From D towards DQG, one inequality at a time: dichlorine monoxide (Cl₂O) with Cl–O at 2.9 Å, (4e, 4o)

The model geometry is C2v, with these bond lengths in Å: each Cl–O 1.71. Angle: Cl1–O–Cl2 112°. From there Cl1–O and Cl2–O are set to 2.9 Å, the pieces moving rigidly. H is the Coulomb Hamiltonian of 4 electrons in the 4 natural orbitals of a ¹B₁ CASSCF/cc-pVDZ solution, with 19 inner orbitals (9 a₁, 2 a₂, 2 b₁, 6 b₂) kept full. This finite model is defined by its integrals in double precision, and its lower bounds say nothing about the continuum.

Orbitals (C2v labels; main atomic weights):
1 (b₂): σ(Cl–O); O 2p 51%, Cl 3p 49%
2 (a₁): nonbonding; Cl 3p 100%
3 (b₁): O 2pπ
4 (b₂): σ*(Cl–O); Cl 3p 51%, O 2p 49%

The determinant Φ with occupations |2002⟩ lies at −993.3789 hartree. E is H's lowest singlet eigenvalue, in millihartree (mEh) from there, and −E will be called the correlation energy. Starting from the D lower bound, how much does each short violated inequality of type Q or G buy?

Energy bounds are rounded outwards (lower ones down, upper ones up). The gaps and percentages that follow come from the printed numbers.

⟨H⟩ is linear in the one- and two-electron density matrices (the moments), so its minimum under conditions that every state obeys is a lower bound, here certified in interval arithmetic. The minimizing moments are called the optimum. With annihilators a, occupations n = a†a and their total N, ⟨B†B⟩ ≥ 0 for any linear combination B of monomials aa (D), a†a† (Q) or a†a (G). The moments are spin-invariant, and obey the sum rules ⟨X(N − 4)⟩ = ⟨XS_z⟩ = 0 for X = 1 or a†a.

Full CI (4 ¹B₁ functions) gives a state Ψ with the leading weights |2110⟩ 0.487, |0112⟩ 0.273, |1111⟩ 0.239 and occupations 1.214, 1.000, 1.000, 0.786. By symmetry Φ has no weight in it, so the correlation energy here includes a change of configuration. Ψ proves E ≤ −343.734 and is numerically exact, so a lower bound's gap to that is its own slack. D gives E ≥ −782.9, a gap of 128% of the correlation energy, and DQG gives E ≥ −344.149 (0.12%, in 0.01 s). Each step below finds a few monomials that expose a violation in the last optimum, imposes the condition on all their combinations (a small block of its matrix), and minimizes again. Progress is given as a share of the way from D to DQG. Moments are uncertified, and those of the D optimum include the occupations 1.095, 0.000, 2.000, 0.905.

Step 1. The optimum violates Q on orbital 3 [O 2pπ]. For B = a†₃↑a†₃↓, B†B = (1−n₃↑)(1−n₃↓) = 1 − n₃↑ − n₃↓ + n₃↑n₃↓ has the rounded mean 0.000 in Ψ, but −1.000 in that optimum. Then E ≥ −775.8, up by 7.1, and 1.6% of the way.

Step 2. The optimum violates G on orbitals 1 [σ(Cl–O)], 3 [O 2pπ] and 4 [σ*(Cl–O)]. Take B₁ = a†₄↑a₃↓ and B₂ = a†₁↑a₃↓.
rounded mean of | Ψ | after step 1
B₁†B₁ = n₃↓(1−n₄↑) = n₃↓ − n₃↓n₄↑ | 0.264 | 0.036
B₂†B₂ = (1−n₁↑)n₃↓ = n₃↓ − n₁↑n₃↓ | 0.157 | −0.036
B₁†B₂ = −n₃↓a†₁↑a₄↑ | 0.122 | 0.498
The last column's −0.036 for B₂ is already impossible, and the cross term makes it worse. For B = B₁ − B₂, ⟨B†B⟩ = 0.036 − 0.036 − 2×0.498 = −0.996, against 0.177 in Ψ. Then E ≥ −773.9, up by 1.9, and 2.1% of the way.

Step 3. The optimum violates G on orbitals 1 [σ(Cl–O)] and 4 [σ*(Cl–O)]. Take B₁ = a†₄↓a₁↓ and B₂ = a†₁↑a₄↑.
rounded mean of | Ψ | after step 2
B₁†B₁ = n₁↓(1−n₄↓) = n₁↓ − n₁↓n₄↓ | 0.527 | 0.474
B₂†B₂ = (1−n₁↑)n₄↑ = n₄↑ − n₁↑n₄↑ | 0.313 | 0.359
B₁†B₂ = a†₁↓a₄↓a†₁↑a₄↑ = a†₁↑a†₁↓a₄↓a₄↑ | −0.365 | −0.746
In the last column the cross term's size exceeds the Cauchy–Schwarz limit √(0.474×0.359) = 0.413. For B = B₁ + B₂, ⟨B†B⟩ = 0.474 + 0.359 − 2×0.746 = −0.659, against 0.110 in Ψ. Then E ≥ −772.4, up by 1.5, and 2.4% of the way.

Step 4. The optimum violates G on orbitals 1 [σ(Cl–O)], 2 [nonbonding], 3 [O 2pπ] and 4 [σ*(Cl–O)]. Take B₁ = n₃↓, B₂ = n₂↑ and B₃ = a†₁↑a₄↑.
rounded mean of | Ψ | after step 3
B₁†B₁ = n₃↓ | 0.500 | 0.500
B₂†B₂ = n₂↑ | 0.500 | 0.499
B₃†B₃ = (1−n₁↑)n₄↑ = n₄↑ − n₁↑n₄↑ | 0.313 | 0.443
B₁†B₂ = n₂↑n₃↓ | 0.420 | 0.500
B₁†B₃ = n₃↓a†₁↑a₄↑ | −0.122 | −0.249
B₂†B₃ = n₂↑a†₁↑a₄↑ | −0.122 | 0.248
For B = B₁ − B₂ + B₃, the last column gives ⟨B†B⟩ = 0.500 + 0.499 + 0.443 − 2×0.500 − 2×0.249 − 2×0.248 = −0.552, against 0.473 in Ψ. Then E ≥ −766.4, up by 6.0, and 3.8% of the way.

Step 5. The optimum violates G on orbitals 1 [σ(Cl–O)], 2 [nonbonding] and 4 [σ*(Cl–O)]. Take B₁ = a†₄↑a₂↓ and B₂ = a†₁↑a₂↓.
rounded mean of | Ψ | after step 4
B₁†B₁ = n₂↓(1−n₄↑) = n₂↓ − n₂↓n₄↑ | 0.264 | 0.110
B₂†B₂ = (1−n₁↑)n₂↓ = n₂↓ − n₁↑n₂↓ | 0.157 | 0.049
B₁†B₂ = −n₂↓a†₁↑a₄↑ | −0.122 | −0.590
In the last column the cross term's size exceeds the Cauchy–Schwarz limit √(0.110×0.049) = 0.073. For B = B₁ + B₂, ⟨B†B⟩ = 0.110 + 0.049 − 2×0.590 = −1.021, against 0.177 in Ψ. Then E ≥ −647.1, up by 119.3, and 31% of the way.

Step 6. The optimum violates Q on orbitals 2 [nonbonding] and 4 [σ*(Cl–O)]. Take B₁ = a†₄↑a†₄↓ and B₂ = a†₂↑a†₂↓.
rounded mean of | Ψ | after step 5
B₁†B₁ = (1−n₄↑)(1−n₄↓) = 1 − n₄↑ − n₄↓ + n₄↑n₄↓ | 0.487 | 0.423
B₂†B₂ = (1−n₂↑)(1−n₂↓) = 1 − n₂↑ − n₂↓ + n₂↑n₂↓ | 0.000 | 0.001
B₁†B₂ = a₄↓a₄↑a†₂↑a†₂↓ = a†₂↑a†₂↓a₄↓a₄↑ | 0.000 | −0.382
In the last column the cross term's size exceeds the Cauchy–Schwarz limit √(0.423×0.001) = 0.021. For B = B₁ + B₂, ⟨B†B⟩ = 0.423 + 0.001 − 2×0.382 = −0.340, against 0.487 in Ψ. Then E ≥ −644.3, up by 2.8, and 32% of the way.

Step 7. The optimum violates G on orbitals 1 [σ(Cl–O)], 2 [nonbonding] and 4 [σ*(Cl–O)]. Take B₁ = n₂↑, B₂ = a†₁↑a₄↑ and B₃ = a†₄↓a₁↓.
rounded mean of | Ψ | after step 6
B₁†B₁ = n₂↑ | 0.500 | 0.580
B₂†B₂ = (1−n₁↑)n₄↑ = n₄↑ − n₁↑n₄↑ | 0.313 | 0.507
B₃†B₃ = n₁↓(1−n₄↓) = n₁↓ − n₁↓n₄↓ | 0.527 | 0.420
B₁†B₂ = n₂↑a†₁↑a₄↑ | −0.122 | 0.193
B₁†B₃ = n₂↑a†₄↓a₁↓ | 0.122 | 0.266
B₂†B₃ = a†₄↑a₁↑a†₄↓a₁↓ = a†₄↑a†₄↓a₁↓a₁↑ | −0.365 | −0.462
For B = B₁ − B₂ − B₃, the last column gives ⟨B†B⟩ = 0.580 + 0.507 + 0.420 − 2×0.193 − 2×0.266 − 2×0.462 = −0.335, against 0.610 in Ψ. Then E ≥ −620.5, up by 23.8, and 37% of the way.

Step 8. The optimum violates G on orbitals 1 [σ(Cl–O)], 2 [nonbonding] and 4 [σ*(Cl–O)]. Take B₁ = a†₂↑a₁↓ and B₂ = a†₂↑a₄↓.
rounded mean of | Ψ | after step 7
B₁†B₁ = n₁↓(1−n₂↑) = n₁↓ − n₁↓n₂↑ | 0.264 | 0.180
B₂†B₂ = (1−n₂↑)n₄↓ = n₄↓ − n₂↑n₄↓ | 0.157 | 0.162
B₁†B₂ = (1 − n₂↑)a†₁↓a₄↓ | −0.122 | −0.280
In the last column the cross term's size exceeds the Cauchy–Schwarz limit √(0.180×0.162) = 0.171. For B = B₁ + B₂, ⟨B†B⟩ = 0.180 + 0.162 − 2×0.280 = −0.218, against 0.177 in Ψ. Then E ≥ −606.6, up by 13.9, and 40% of the way.

Step 9. The optimum violates Q on orbitals 1 [σ(Cl–O)], 2 [nonbonding] and 4 [σ*(Cl–O)]. Take B₁ = a†₁↑a†₂↓ and B₂ = a†₂↓a†₄↑.
rounded mean of | Ψ | after step 8
B₁†B₁ = (1−n₁↑)(1−n₂↓) = 1 − n₁↑ − n₂↓ + n₁↑n₂↓ | 0.236 | 0.200
B₂†B₂ = (1−n₂↓)(1−n₄↑) = 1 − n₂↓ − n₄↑ + n₂↓n₄↑ | 0.343 | 0.194
B₁†B₂ = (1 − n₂↓)a†₄↑a₁↑ | −0.122 | −0.256
In the last column the cross term's size exceeds the Cauchy–Schwarz limit √(0.200×0.194) = 0.197. For B = B₁ + B₂, ⟨B†B⟩ = 0.200 + 0.194 − 2×0.256 = −0.118, against 0.335 in Ψ. Then E ≥ −594.4, up by 12.2, and 43% of the way.

Step 10. The optimum violates G on orbitals 1 [σ(Cl–O)], 2 [nonbonding], 3 [O 2pπ] and 4 [σ*(Cl–O)]. Take B₁ = n₂↑, B₂ = n₃↓ and B₃ = a†₄↓a₁↓.
rounded mean of | Ψ | after step 9
B₁†B₁ = n₂↑ | 0.500 | 0.509
B₂†B₂ = n₃↓ | 0.500 | 0.480
B₃†B₃ = n₁↓(1−n₄↓) = n₁↓ − n₁↓n₄↓ | 0.527 | 0.374
B₁†B₂ = n₂↑n₃↓ | 0.420 | 0.352
B₁†B₃ = n₂↑a†₄↓a₁↓ | 0.122 | 0.239
B₂†B₃ = n₃↓a†₄↓a₁↓ | 0.122 | −0.179
For B = B₁ − B₂ − B₃, the last column gives ⟨B†B⟩ = 0.509 + 0.480 + 0.374 − 2×0.352 − 2×0.239 − 2×0.179 = −0.177, against 0.687 in Ψ. Then E ≥ −586.9, up by 7.5, and 45% of the way.

Some later steps, taken in the same way:
step | type | the block's lowest eigenvalue | E ≥ | of the way | gap over −E
15 | G | −0.029 | −570.5 | 48% | 66%
20 | G | −0.0030 | −568.1 | 49% | 65%

At step 10, withdrawing the block of step 1, 2, 3, 4, 5, 6, 7, 8, 9 or 10 would cost under 0.1, 50.6, under 0.1, 40.4, under 0.1, under 0.1, 28.1, 9.6, 13.2 or 7.5 mEh. After step 20 the search finds nothing more to add. After step 20, the whole matrices still have an eigenvalue of −0.017 in Q and −0.59 in G.